How much do the electrons of Np⁶⁺ repel?

The neptunium ion Np⁶⁺ has 87 electrons and a fixed nucleus, with H = Σᵢ(−½∇ᵢ² − 93/rᵢ) + W (continuum, nonrelativistic, atomic units), where W sums 1/rᵢⱼ over 3741 pairs. Bound ⟨W⟩ and ⟨Σ1/rᵢ⟩ in an exact ground state, of energy E.

Bounds are rounded outwards (lower ones down, upper ones up). The gap and percentages come from the printed numbers.

The Hartree–Fock determinant [Rn] 5f ²F° gives E ≤ −26324. So for any number t, a lower bound L on H + tW gives, in the ground state, t⟨W⟩ ≥ L − E ≥ L + 26324. Smearing the 87 electrons to Gaussians of width s lowers their repulsion, and their difference from a screening charge (charges q shaped like exp(−r²/a²)) has a positive Coulomb energy. Dropping that square gives Onsager's inequality W ≥ Σᵢu(rᵢ) − D, with u(r) = maxₛ[Σq erf(r/√(a² + s²))/r − 1/(√(2π)s)] and D = ΣΣqq′/√(π(a² + a′²)). That leaves independent electrons, whose lowest levels we add up. At t = 0, (q, a) = (3.8, 0.023), (15.1, 0.083), (37.5, 0.26), (29.5, 0.79) gives D ≤ 9946.19 (the unrounded sum of self-energies near 250, 1096, 2158, 439 and cross terms near 752, 616, 160, 2341, 633, 1501). At a few radii, with one term for each Gaussian and the smeared electron's self-energy last, adding the terms as rounded:

r | best s | u(r) | screened charge 93 − ru
0.01 | 0.012 | 157 + 202 + 162 + 42 − 33 = 530 | 87.7
0.03 | 0.017 | 109 + 193 + 162 + 42 − 23 = 483 | 78.5
0.1 | 0.035 | 38.0 + 133.4 + 153.8 + 41.9 − 11.4 = 355.7 | 57.4
0.3 | 0.083 | 12.7 + 50.3 + 110.0 + 40.0 − 4.8 = 208.2 | 30.5
1 | 0.30 | 3.80 + 15.10 + 37.49 + 26.72 − 1.33 = 81.78 | 11.2
3 | 1.2 | 1.27 + 5.03 + 12.49 + 9.80 − 0.33 = 28.26 | 8.2

Lower bounds on the filled levels of −½∇² − 93/r + u are 1s² −3808.49, 2s² −669.24, 2p⁶ −649.49, 3s² −173.52, 3p⁶ −163.47, 3d¹⁰ −144.23, 4s² −47.06, 4p⁶ −42.32, 4d¹⁰ −33.36, 4f¹⁴ −20.94, 5s² −13.01, 5p⁶ −11.11, 5d¹⁰ −7.72, 6s² −4.40, 6p⁶ −3.79, 5f −3.75, so E ≥ −16802.53 − 9946.19 ≥ −26749. That gap, 425 or 1.6% of the upper bound's size, gets divided by t, so t can't be small, while a large t distorts the atom.

The ground state's kinetic energy is |E| (virial theorem), so rescaling it gives the sharper 2|E| − t⟨W⟩ ≤ 2√(|E||L|). As |E| − √(|E||L|) grows with |E| here, 26324 may stand for |E|. The table shows both versions.

t | L | ⟨W⟩, plain | ⟨W⟩, rescaled
−1 | −39267 | ≤ 12943 | ≤ 11654
−0.7 | −34914 | ≤ 12272 | ≤ 11407
−0.5 | −32285 | ≤ 11922 | ≤ 11315
−0.3 | −29885 | ≤ 11870 | ≤ 11494
−0.2 | −28775 | ≤ 12255 | ≤ 11983
−0.15 | −28243 | ≤ 12794 | ≤ 12569
−0.07 | −27425 | ≤ 15729 | ≤ 15568
0.07 | −26114 | ≥ 3000 | ≥ 3006
0.15 | −25434 | ≥ 5933 | ≥ 5984
0.2 | −25037 | ≥ 6435 | ≥ 6515
0.3 | −24308 | ≥ 6720 | ≥ 6853
0.5 | −23075 | ≥ 6498 | ≥ 6711
0.7 | −22126 | ≥ 5997 | ≥ 6257

At t = −0.5, with u and D multiplied by 0.5, (q, a) = (2.7, 0.019), (10.2, 0.061), (30.3, 0.16), (43.6, 0.39) gives 0.5D ≤ 6655.40 (the unrounded sum of self-energies near 76.5, 340, 1145, 972 and cross terms near 243, 286, 170, 1018, 636, 1768) and, per electron, the lower bounds 1s² −4024.62, 2s² −837.89, 2p⁶ −826.88, 3s² −296.69, 3p⁶ −290.43, 3d¹⁰ −278.47, 4s² −135.75, 4p⁶ −132.28, 4d¹⁰ −125.67, 4f¹⁴ −116.40, 5s² −75.16, 5p⁶ −73.27, 5d¹⁰ −69.72, 5f⁹ −64.89, so H + tW ≥ −25629.59 − 6655.40 ≥ −32285. Hence ⟨W⟩ ≤ 2(26324 − √(26324 × 32285))/(−0.5) ≤ 11315.

At t = 0.3, with u and D multiplied by 1.3, (q, a) = (4.4, 0.025), (17.2, 0.098), (35.9, 0.33), (15.2, 1.2) gives 1.3D ≤ 9565.01 (the unrounded sum of self-energies near 402, 1566, 2025, 99.9 and cross terms near 1098, 700, 81.7, 2631, 319, 643) and, per electron, the lower bounds 1s² −3730.33, 2s² −615.07, 2p⁶ −591.17, 3s² −140.20, 3p⁶ −128.66, 3d¹⁰ −106.69, 4s² −27.79, 4p⁶ −22.94, 4d¹⁰ −14.00, 5s² −3.64, 4f¹⁴ −2.28, 5p⁶ −2.17, 19 at the edge of the continuum −0.01, so H + tW ≥ −14742.71 − 9565.01 ≥ −24308. Hence ⟨W⟩ ≥ 2(26324 − √(26324 × 24308))/0.3 ≥ 6853.

So 6853 ≤ ⟨W⟩ ≤ 11315, around the determinant's 9552. The width is 47% of that value and 10 times the energy gap, and rescaling removed 13% of the plain interval. The virial theorem also gives 93⟨Σ1/rᵢ⟩ = ⟨W⟩ + 2|E|, so ⟨Σ1/rᵢ⟩ is between (6853 + 52648)/93 ≥ 639 and (11315 + 53498)/93 ≤ 697. The determinant has 2 × 92.4 + 2 × 21.9 + 6 × 22.0 + 2 × 8.7 + 6 × 8.6 + 10 × 8.6 + 2 × 3.9 + 6 × 3.8 + 10 × 3.7 + 14 × 3.5 + 2 × 1.8 + 6 × 1.7 + 10 × 1.5 + 1 × 1.2 + 2 × 0.8 + 6 × 0.8 ≈ 669, subshell by subshell. The ratio of repulsion to nuclear attraction, ⟨W⟩/(⟨W⟩ + 2|E|), lies between 0.113 and 0.177.